Certified correlations of the spin-(½, 1) Heisenberg comb

Each cell n ∈ ℤ has spins aₙ and bₙ of lengths ½ and 1 (ħ = 1), and

H = Σₙ [−aₙ·aₙ₊₁ + aₙ·bₙ].

Bound the mean of O = aₙ·bₙ, averaged over n, in every ground state, and then other correlations.

Bounds are rounded outwards (lower ones down, upper ones up). Widths come from the printed bounds.

The spectrum of O runs from −1 to 0.5. A matrix-product state of bond dimension χ = 48 has energy at most U = −1.09248 per cell. A ground state of H is a trial state for H + tΣₙO, so if that operator's energy is at least L(t), then t⟨O⟩ ≥ L(t) − U.

For t = 2, that operator is the sum of the translates of

K = −a₁·a₂ + 1.5 a₁·b₁ + 1.5 a₂·b₂.

The sectors of K begin at −(2 + √97)/4 ≈ −2.962 for total spin 0, −3.0702 for 1, −1 for 2 and 1.25 for 3. The lowest is a root of 16λ³ + 32λ² − 77λ − 75. So ⟨O⟩ ≥ (−3.071 + 1.09248)/2 ≥ −0.990.

For t = −1, take

K = −a₁·a₂.

The cluster also holds b₁, which this operator leaves free but the sectors count. The sectors of K begin at −0.25 for total spin 0, −0.25 for 1 and −0.25 for 2. So ⟨O⟩ ≤ (−0.25 + 1.09248)/(−1) ≤ −0.842.

Averaged over translations, any state's density matrix on the consecutive sites a₁, b₁, a₂, b₂, a₃, b₃, a₄, b₄, a₅ (written a₁…a₅) has equal marginals on its first and last seven spins. Minimizing the energy over all such matrices, at round values of t picked with hindsight from the optimization below, gives:

t | L(t) | ⟨O⟩
−0.2 | −0.9049 | ≤ −0.937
−0.1 | −0.9985 | ≤ −0.939
−0.05 | −1.0456 | ≤ −0.937
0.05 | −1.1406 | ≥ −0.963
0.1 | −1.1883 | ≥ −0.959
0.2 | −1.2842 | ≥ −0.959

With t optimized for each side, and shown rounded, the interval closes as follows. Each row rests on separate certificates, which are not printed. At infinite t, H drops out, which leaves a bound on O alone, such as an end of its spectrum. Widths are fractions of the operator's spectral range.

best cluster tried of each length, by L(0) | L(0) | best t (lower, upper) | ⟨O⟩ | width | time
a₁b₁a₂ | −1.25001 | ∞, −1.0 | −1 to −0.842 | 11% | 0.04 s
a₁…b₂ | −1.124 | 2.14, −0.64 | −0.989 to −0.859 | 8.7% | 0.08 s
b₁…b₃ | −1.1008 | 0.66, −0.35 | −0.975 to −0.902 | 4.9% | 0.09 s
b₁…a₄ | −1.0990 | 0.54, −0.31 | −0.972 to −0.906 | 4.4% | 0.1 s
b₁…b₄ | −1.0940 | 0.23, −0.17 | −0.963 to −0.931 | 2.1% | 0.2 s
a₁…b₄ | −1.0940 | 0.23, −0.17 | −0.963 to −0.931 | 2.1% | 0.5 s
a₁…a₅ | −1.09297 | 0.12, −0.10 | −0.958 to −0.940 | 1.2% | 4 s

Without any U, a₁…a₅ allows −1 to 0.5; with U = −0.74999 (χ = 1), −1 to −0.499; with U = −1.072 (χ = 2), −0.991 to −0.877; with U = −1.09206 (χ = 4), −0.961 to −0.937.

The same method bounds other means. The last two columns, from the density matrix that gives L(0) and from the trial state, are uncertified.

operator | spectral range | proved on a₁…a₅ | width | at L(0) | trial state
aₙ·aₙ₊₁ | 1 | 0.134 to 0.153 | 1.9% | 0.143 | 0.142
aₙ·bₙ | 1.5 | −0.958 to −0.940 | 1.2% | −0.950 | −0.951
bₙ·aₙ₊₁ | 1.5 | −0.365 to −0.317 | 3.2% | −0.341 | −0.338
bₙ·bₙ₊₁ | 3 | 0.714 to 0.765 | 1.7% | 0.740 | 0.735
bₙ·aₙ₊₂ | 1.5 | −0.273 to −0.215 | 3.9% | −0.245 | −0.231
aₙ·aₙ₊₂ | 1 | 0.080 to 0.109 | 2.9% | 0.095 | 0.087
bₙ·bₙ₊₂ | 3 | 0.604 to 0.679 | 2.5% | 0.643 | 0.622
bₙ·aₙ₊₃ | 1.5 | −0.282 to −0.186 | 6.4% | −0.249 | −0.204
aₙ·aₙ₊₃ | 1 | 0.057 to 0.111 | 5.4% | 0.095 | 0.072

These averages over n have consequences. The spins aₙ and bₙ are entangled for at least some n, as −0.94 < −0.5, the limit for separable states.